Lower bounds from smaller clusters, for ⁹Be p̄ p̄ K⁻

Four point charges move in continuous three-dimensional space, with H = Σ pᵢ²/2mᵢ + Σᵢ<ⱼ qᵢqⱼ/rᵢⱼ and ħ = 1. Particles 1 to 4 are ⁹Be, p̄, p̄, K⁻, with charges +4, −1, −1, −1 and masses 79.43, 8.88, 8.88, 4.672 in muon masses, so that energies are in muonic hartree. Only Coulomb forces act, and nothing decays. E is the bottom of the spectrum, at zero total momentum, with identical particles symmetric in space. Labels such as 12 name groups of particles. Bound E by splitting H.

Bounds are rounded outwards (lower ones down, upper ones up). Gaps, and percentages of them, come from the printed numbers.

If H is split into pieces, E is at least the sum of their ground energies. An attraction −g/r with kinetic energy νk²/2, where the momentum k is conjugate to the separation, has the ground energy −g²/(2ν). An isolated pair has ν = 1/mᵢ + 1/mⱼ:
attracting pairs | g | ν | energy alone
12, 13 | 4 | 1/79.43 + 1/8.88 | −63.90
14 | 4 | 1/79.43 + 1/4.672 | −35.30

Drop the repulsions (23, 24, 34) and divide each particle's kinetic energy equally among its attractions. Rounded down, the pairs get ν₁₂ = ν₁₃ = 0.1168; ν₁₄ = 0.2182, so E ≥ −½[2 × 16/0.1168 + 16/0.2182] ≥ −173.65. Better, particle 1 gives 0.5 to 12 and 0.5 to 13. Then ν₁₂ = ν₁₃ = 0.1189; ν₁₄ = 0.2140, and E ≥ −½[2 × 16/0.1189 + 16/0.2140] ≥ −171.96.

At zero total momentum p₁ can be eliminated, and any combination Σcₙpₙ with cⱼ − cᵢ = 1 (and c₁ = 0) is conjugate to the separation of i and j. A semidefinite program picks
k₁₂ = p₂ + 0.05p₃ + 0.06p₄, ν₁₂ = 0.1246
k₁₃ = 0.05p₂ + p₃ + 0.06p₄, ν₁₃ = 0.1246
k₁₄ = 0.02p₂ + 0.02p₃ + p₄, ν₁₄ = 0.225
To three decimals, Σνk² is 0.125p₂² + 0.125p₃² + 0.226p₄² + 0.025p₂·p₃ + 0.025p₂·p₄ + 0.025p₃·p₄, and twice the kinetic energy is 0.125p₂² + 0.125p₃² + 0.227p₄² + 0.025p₂·p₃ + 0.025p₂·p₄ + 0.025p₃·p₄. Unrounded, the latter minus the former is positive semidefinite. So E ≥ −½[2 × 16/0.1246 + 16/0.225] ≥ −163.97.

A triple can also keep part of a repulsion. Each takes a positive part of the kinetic form, which fixes its three ν (rounded here, with their shares of the isolated values; the rest of each is spent in triples that lack that pair). Its energy is at least inf (hφ)/φ for its Hamiltonian h and any φ > 0 (Barta). Here log φ is a polynomial of 255 terms in compactified distances, and Bernstein expansions verify the infimum. With optimized shares:
123: potential −2.56/r₁₂ − 2.56/r₁₃ + 1/r₂₃, with ν₁₂ = 0.07834 (63%), ν₁₃ = 0.07834 (63%), ν₂₃ = 0.13294 (59%). Its pair 12 alone would have −41.83, and the triple is above −65.115.
124 (and likewise 134): potential −1.44/r₁₂ − 2/r₁₄ + 1/r₂₄, with ν₁₂ = 0.04686 (37%), ν₁₄ = 0.11332 (50%), ν₂₄ = 0.13564 (42%). Its pair 12 alone would have −22.13, and the triple is above −28.052.
So E ≥ −65.115 − 2 × 28.052 ≥ −121.22.

From above, 200 correlated Gaussians give E ≤ −120.56, in ball arithmetic. Relative to that energy:
pieces | E ≥ | gap | seconds
pairs, equal shares | −173.65 | 44% | –
pairs, tuned shares | −171.96 | 43% | –
pairs, mixed momenta | −163.97 | 36% | 0.03
triples | −121.22 | 0.55% | 38
Thus −121.22 ≤ E ≤ −120.56, from the row for triples. Triples close 98% of the gap that pairs leave.

The rest is uncertified. The triples' own trial energies add up to −120.97, so up to about 38% of their gap comes from bounding them, and the rest from the splitting. With the repulsions dropped, the best triples would give about −164. In the Gaussian state the repulsion is 17.3 (23) and 19.5 (24, 34), or 85% of the pairs' gap of 43.41. Each triple's mean in that state exceeds its bound. The last column is the loss, relative to |E|, of the best splitting without that triple and its copies.
triple | mean | excess, over all copies | loss without it
123 | −64.886 | 0.229 | 15%
124 (×2) | −27.839 | 0.426 | 19%

The relaxations' optimal ⟨1/r⟩, beside the Gaussian state's:
pairs | coupling | pairs' optimum | triples' optimum | Gaussians
12, 13 | −4 | 32.1 | 29 | 28.8
14 | −4 | 17.8 | 12 | 12.0
23 | +1 | dropped | 17 | 17.3
24, 34 | +1 | dropped | 9.5 | 9.77